The saturation field of the ionic Hubbard model on a chain with four-rings and five sites per cell

Spin-½ electrons move on an infinite one-dimensional lattice with sites A, B, C, D and E in each cell. Each cell's bonds, with the far end's cell offset in brackets, are of two types:
  α: A–B, B–C, A–B(1), C–B(1)
  β: A–D, C–E
Coordination numbers are 3 for A and C, 4 for B, and 1 for D and E.

  H = −Σ_bonds t T_ij + Σ_sites [(U/2) q_i² + ε q_i],

with T_ij = Σ_σ (c†_iσ c_jσ + h.c.) and q_i = n_i − 1. Here t = 1 and U = 1; ε = 1 on A and C; ε = −1 on B, D and E. There is n = 1 electron per site. A field adds −ω times the total Sᶻ. What is the least ω = ω_c at which the state with all spins up is a ground state?

Bounds are rounded outwards (lower ones down, upper ones up), and Lanczos's values of Δ up. Percentages come from the printed bounds.

A lower bound on ω_c. The polarized state cannot hop, and is an eigenstate of H with energy 0 per site. If one flipped spin changes H by Δ, a dilute gas of them wins for ω < −Δ. Apply −S⁻_A + 2 S⁻_B − S⁻_C, summed over the cells R with phase exp(ikR) at k = 0. Lanczos's recursion from this state has the diagonal elements 0, 1, 486/491, ≈1.0250, ≈0.97483 and squared couplings 38/3, 982/57, ≈6.0828, ≈13.752. Numbers marked ≈ are rounded from exact fractions, which the later steps use. Two vectors give Δ = 0.5 − √(0.25 + 38/3) ≤ −3.0939, and further ones −4.7108, −4.9968 and −5.1725.
A larger basis has every configuration, up to translation, that H reaches in a few steps from a flip within one site. With 143 of them, the lowest Δ is about −5.297 at k = 0, −5.255 at π/6, −5.131 at π/3, −4.929 at π/2, −4.655 at 2π/3, −4.320 at 5π/6 and −3.941 at π. At k = 0 the proved bounds are:
steps | configurations | ω_c is at least
1 | 17 | 3.5331
2 | 37 | 4.7168
3 | 65 | 5.0666
4 | 93 | 5.1999
6 | 143 | 5.2970
9 | 217 | 5.3397
12 | 293 | 5.3530
The flip can also fall apart. A hole at k = 0 changes H by at most −2.6622, and a distant down electron at k = 0 by at most −2.6622, so ω_c ≥ 5.3244, which is no better.

An upper bound. Spread the terms of one cell of H − ωSᶻ − μ Σ q_i over equivalent places in a cluster operator h, or in several (I, II, …). The whole is then a positive sum of symmetric copies of these, so if all spins up is lowest in each, it is an exact ground state. The table has the least ω for which this was proved, with each type of term's total shared equally and with the shares optimized. In equal sharing, each of several clusters counts once for every symmetric copy that it has per cell. The equivalent sites are A ~ C and D ~ E. Sites are named by position, so B1 is site B of cell 1.
row | sites | bonds | equal weights | optimized | excess over 5.353 | seconds
(a) | A0 D0; A0 B0 | 1β; 1α | 6.677 | 5.742 | 7.3% | <0.1
(b) | A0 B0 D0 | 1α 1β | 5.722 | 5.722 | 6.9% | <0.1
(c) | A0 B0 C0 D0 | 2α 1β | 5.689 | 5.651 | 5.6% | 0.1
(d) | A0 B0 D0 B1 | 2α 1β | 5.564 | 5.564 | 3.9% | <0.1
(e) | A0 B0 C0 D0 B1 | 4α 1β | 5.579 | 5.538 | 3.5% | 0.2
(f) | A0 B0 C0 D0 E0 B1 | 4α 2β | 5.533 | 5.533 | 3.4% | 0.4
(g) | A0 B0 C0 D0 E0 A1 B1 | 5α 2β | 5.868 | 5.514 | 3.0% | 2

Row (a), with sites numbered from 1 as listed, has bonds β 12 in I and α 12 in II. At ω = 5.75 and μ = 0.208, take
  h on I = −2 T_12 − 0.012 q_1² + q_2² + 0.244 q_1 − 2.416 q_2 − 1.392 Sᶻ_1 − 11.5 Sᶻ_2.
  h on II = −4 T_12 + 1.012 q_1² + 0.5 q_2² + 1.34 q_1 − 1.208 q_2 − 10.108 Sᶻ_1 − 5.75 Sᶻ_2.
All spins up has −6.446 and −7.929. With Sᶻ lower by ½, 1, 3/2, … the lowest levels exceed that by about 0.003, 0.007, 5.17, 12.89 on I; 0.005, 0.009, 8.06, 15.86 on II. So ω_c ≤ 5.75. The table's 5.742 has a separate certificate, not shown, with less rounded coefficients.

Row (c) has bonds α 12 23, β 14. At ω = 5.66 and μ = −0.152, take
  h = −2.732 T_12 − 1.268 T_23 − 2 T_14 + 0.828 q_1² + 0.172 q_3² + 0.5 q_2² + q_4² + 1.595 q_1 + 0.709 q_3 − 0.848 q_2 − 1.696 q_4 − 8.112 Sᶻ_1 − 3.208 Sᶻ_3 − 5.66 Sᶻ_2 − 11.32 Sᶻ_4.
All spins up has −14.15. The levels exceed that by about 0.004, 0.009, 1.35, 3.78, 8.04, 13.20, 20.91, 28.30. So ω_c ≤ 5.66. The table's 5.651 has a separate certificate.

Row (d) has bonds α 12 14, β 13. At ω = 5.57 and μ = 0.119, take
  h = −4(T_12 + T_14)/2 − 2 T_13 + q_1² + 0.5(q_2² + q_4²)/2 + q_3² + 1.762 q_1 − 1.119(q_2 + q_4)/2 − 2.238 q_3 − 11.14 Sᶻ_1 − 5.57(Sᶻ_2 + Sᶻ_4)/2 − 11.14 Sᶻ_3.
All spins up has −13.925. The levels exceed that by about 0.003, 0.006, 0.93, 2.67, 6.36, 11.30, 19.76, 27.85. So ω_c ≤ 5.57. The table's 5.564 has a separate certificate.

Row (e) has bonds α 12 15 23 35, β 14. At ω = 5.54 and μ = 0.106, take
  h = −2.565(T_12 + T_15)/2 − 1.435(T_23 + T_35)/2 − 2 T_14 + 0.689 q_1² + 0.311 q_3² + 0.5(q_2² + q_5²)/2 + q_4² + 1.25 q_1 + 0.538 q_3 − 1.106(q_2 + q_5)/2 − 2.212 q_4 − 7.569 Sᶻ_1 − 3.511 Sᶻ_3 − 5.54(Sᶻ_2 + Sᶻ_5)/2 − 11.08 Sᶻ_4.
All spins up has −13.85. The levels exceed that by about 0.0009, 0.002, 0.96, 2.66, 4.42, 6.63, 9.84, 13.50, 20.17, 27.70. So ω_c ≤ 5.54. The table's 5.538 has a separate certificate.

Row (g) is best, and equal weights reach only 5.533. Result: 5.353 ≤ ω_c ≤ 5.514. So no larger complex can lie more than 0.161 per flip below the best of the trial states. The upper bound comes from row (g), by a separate certificate that is not shown.